Diffusion coefficient of a generalized exclusion process with up to 3 particles a site

Each site of an infinite chain holds 0 to 3 particles. Strings of adjacent sites change at these rates:
10 ⇌ 01: 3 both ways
11 ⇌ 02: 2 both ways
12 ⇌ 03: 2 forward, 4 back
20 ⇌ 11: 2 both ways
21 ⇌ 12: 1 both ways
22 ⇌ 13: 1 forward, 2 back
30 ⇌ 21: 4 forward, 2 back
31 ⇌ 22: 2 forward, 1 back
32 ⇌ 23: 1 both ways
In equilibrium the sites are independent, and 0, 1, 2, 3 have probabilities 2/7, 2/7, 2/7, 1/7. Particles are conserved, so there is no gap: if nothing else is conserved, hydrodynamics predicts that a wave of small wave number k relaxes at the rate Dk². Bound the Green–Kubo coefficient D.

Bounds are rounded outwards (lower ones down, upper ones up). Percentages come from the printed bounds, and the one after “at least” is rounded down.

The density is 9/7, and the particle number's variance per site is χ = 52/49. By the Varadhan–Spohn formula, Dχ is the infimum of ΣPc(d + δG)². The sum is over the forward moves, of probability P, rate c and particle displacement d, and δG is the change in any weighted count G of local patterns. G = 0 gives Dχ ≤ (4/49)(3) + (4/49)(2) + (4/49)(2) + (4/49)(2) + (4/49) + (4/49) + (2/49)(4) + (2/49)(2) + (2/49) = 58/49, so D ≤ 29/26.

Upper bounds. Let N count a pattern, with * for any site. Scaling one count optimally removes b²/A, where b = ΣPc·d·δG and A = ΣPc·δG². For G = N(23) − N(32), the flux Pc splits by (d, δG) as (1, −1): 480/2401, (1, 0): 298/343, (1, 1): 240/2401, (1, 2): 36/2401. The distinct gains from a pattern of up to 2 sites that contains no 0, alone or less its mirror image:
G | b | A | D ≤
N(12) | −8/343 | 200/343 | 1.115
N(13) | 12/343 | 684/2401 | 1.112
N(23) | −12/343 | 412/2401 | 1.109
N(12) − N(21) | −16/343 | 1832/2401 | 1.113
N(13) − N(31) | 24/343 | 1048/2401 | 1.105
N(23) − N(32) | −24/343 | 864/2401 | 1.103
Together, N(23) − N(32) and N(13) − N(31) have A = [[864,−456], [−456,1048]]/2401 and b = (−24/343, 24/343). The weights −A⁻¹b = (74/519, −17/173) remove b·A⁻¹b, and give D ≤ 1.100.

Lower bounds. Take other reversible rates a, of either sign, on the same moves, such that forward minus backward rates in a window equal h(window less its last site) − h(window less its first). Then ΣPa·δG = 0 for every G, and Cauchy–Schwarz gives Dχ ≥ (ΣPad)²/Σ(Pa²/c).
With each rule padded to 2 sites, take a = 14 for 10→01, 11 for 11→02, 10 for 12→03, 11 for 20→11, 7 for 21→12, 3 for 22→13, 20 for 30→21, 6 for 31→22, 9 for 32→23. Then h = 14[1] + 11[2] + 20[3], where brackets test a pattern. So Dχ ≥ (6)²/(4726/147), and D ≥ 1.055.

Optimizing over all patterns, or all such rates, within a window:
sites | independent choices of a | D ≥ | D ≤ | seconds
2 | 3 | 1.055 | 1.0995 | 0.01
3 | 3 | 1.055 | 1.09870 | 0.06
4 | 24 | 1.0973 | 1.09865 | 1
5 | 78 | 1.09780 | – | 1

So 1.09780 ≤ D ≤ 1.09865, a width of 0.077% of the upper bound. The uncorrelated estimate G = 0 is too high by at least 1.5%. With the same rates at other densities (a on 4 sites, G on 3):
density | bound from G = 0 | D ≥ | D ≤
201/1639 | 2.316 | 2.315 | 2.316
33/79 | 1.643 | 1.640 | 1.642
123/53 | 0.9841 | 0.9478 | 0.9490
2529/911 | 0.9927 | 0.9777 | 0.9782